Two qubits with Heisenberg exchange, and one mode with longitudinal coupling

With Pauli matrices X, Y, Z and an untruncated oscillator a, in units of a's quantum,
H = 0.25(Z₁ + Z₂) + 0.25(X₁X₂ + Y₁Y₂ + Z₁Z₂) + a†a + Z₂(a + a†).
Bound the ground energy E from below, by sums of squares and by constraints on the ground state's moments.

Bounds are rounded outwards (lower ones down, upper ones up). Gaps and percentages come from the printed numbers, unless stated otherwise.

H is real and commutes with Z₁Z₂. A Ritz state with up to 12 quanta gives E ≤ −1.39794, which is S ≈ 0.648 below the uncoupled level at −0.750. Dropping the square A†A with A = Z₂ + a leaves −1 + 0.25(Z₁ + Z₂) + 0.25(X₁X₂ + Y₁Y₂ + Z₁Z₂), so E ≥ −1.7500, a gap of 0.54 S.

Any other squares A†A may be dropped too, if what remains acts on the qubits alone. Letting A combine a, a† and qubit operators of the same symmetry gives −1.4917, closing 73% of that gap. Further terms in A, the best pair first, with the runners-up in brackets:
X₁X₂a and X₁X₂a†: −1.4254, 92% closed (in their place, the pair with Y₁Y₂a would reach about −1.4254 and that with Z₁a −1.4917).

Pruned and rounded, such a certificate is H = R + Σ Qᵢⱼvᵢ†vⱼ, with Q positive semidefinite and given by its lower triangle:
v = (Z₂, iX₁Y₂, iY₁X₂, a, a†, X₁X₂a, X₁X₂a†),
Q = [0.653; 0.194, 0.415; −0.088, −0.007, 0.034; 0.501, 0.095, −0.032, 0.473; 0.088, 0.011, −0.032, 0.03, 0.033; −0.004, −0.4, −0.032, 0.032, 0.03, 0.461; −0.088, −0.011, 0.032, −0.03, −0.032, −0.03, 0.033].
Expanding reproduces H's terms with oscillators, here up to adjoints:
Z₂a: 0.501 + 0.088 + 0.4 + 0.011 = 1
a†a: 0.473 + 0.033 + 0.461 + 0.033 = 1
Z₁a: 0.032 − 0.032 = 0
iX₁Y₂a: −0.004 + 0.088 − 0.095 + 0.011 = 0
iY₁X₂a: 0.032 − 0.032 = 0
a²: 0.03 − 0.03 = 0
X₁X₂a²: −0.03 + 0.03 = 0
X₁X₂a†a: 2·0.032 − 2·0.032 = 0
What remains is R = −1.168 + 0.25(Z₁ + Z₂) − 0.074(X₁X₂ − Y₁Y₂) + 0.264Z₁Z₂, whose lowest eigenvalue gives E ≥ −1.432. This short version closes 90% of the first gap.

Allowing every A that is linear in the oscillator is the same as minimizing ⟨H⟩ over moments of degree 2 with all ⟨A†A⟩ ≥ 0, and gives −1.4254. An eigenstate also has ⟨[H, O]⟩ = 0, which that optimum violates. Of the most violated cases, these four gain most, with shares from unrounded bounds:
[H, Z₂a] = −1 − Z₂a − 0.5i(X₁Y₂a − Y₁X₂a) has the mean 0.080. Imposed alone, it closes 21% of what is left.
[H, Z₁a] = −Z₁Z₂ − Z₁a + 0.5i(X₁Y₂a − Y₁X₂a) has the mean −0.080. Imposed alone, it closes 21% of what is left.
[H, iX₁Y₂a] = X₁X₂ + 0.5(Z₁a − Z₂a) + 0.5(X₁X₂a − Y₁Y₂a) − iX₁Y₂a + 2(X₁X₂a² + X₁X₂a†a) has the mean −0.080. Imposed alone, it closes 1.0% of what is left.
[H, iY₁X₂a] = −Y₁Y₂ − 0.5(Z₁a − Z₂a) + 0.5(X₁X₂a − Y₁Y₂a) − iY₁X₂a − 2(Y₁Y₂a² + Y₁Y₂a†a) has the mean 0.080. Imposed alone, it closes 1.0% of what is left.
A ground state has ⟨O†[H, O]⟩ ≥ 0 as well, since O cannot lower its energy. One case limits the fourth moment:
O = a²: ⟨2Z₂a†²a + 2a†²a²⟩ ≤ 0.

In the table O runs over the products whose commutator fits the degree, and ⟨Oᵢ†[H, Oⱼ]⟩ is a positive matrix.
constraints | moments | lower bound | gap/S | time
degree 2: squares | 27 | −1.4254 | 0.042 | 10 ms
and [H, O] | 27 | −1.4127 | 0.023 | 20 ms
and O†[H, O] | 27 | −1.4127 | 0.023 | 50 ms
degree 4: squares alone | 65 | −1.4254 | 0.042 | 50 ms
and O†[H, O] for O = a² | 65 | −1.4002 | 0.0035 | 20 ms
and [H, O] | 65 | −1.3991 | 0.0018 | 30 ms
and O†[H, O] | 65 | −1.39832* | 5.9e-4 | 0.1 s
*Proved, but the solver was too inaccurate to tell whether these constraints give more.
Squares of degree 4 alone gain nothing, as their quartic terms cannot cancel. The solver's residuals are bounded with the ground state's ‖aᵏψ‖ ≤ 1, which follows from taking those powers for O. Maximizing ⟨H⟩ under the last row's constraints gives E ≤ −1.39728 with no trial state.

With ⟨H⟩ held below the Ritz bound, the sixth row encloses these moments of the equal mixture of ground states:
moment | first row's optimum (uncertified) | proved
⟨Z₁⟩ | within 1e-4 of 0 | [−0.08, 0.08]
⟨Z₂⟩ | within 1e-4 of 0 | [−0.08, 0.08]
⟨X₁X₂⟩ | −0.463 | [−0.456, −0.450]
⟨Y₁Y₂⟩ | −0.463 | [−0.456, −0.450]
⟨Z₁Z₂⟩ | −1.000 | [−1.00, −0.98]
⟨Z₂a⟩ | −0.849 | [−0.803, −0.797]
⟨a²⟩ | 0.849 | [0.797, 0.803]
⟨a†a⟩ | 0.754 | [0.675, 0.682]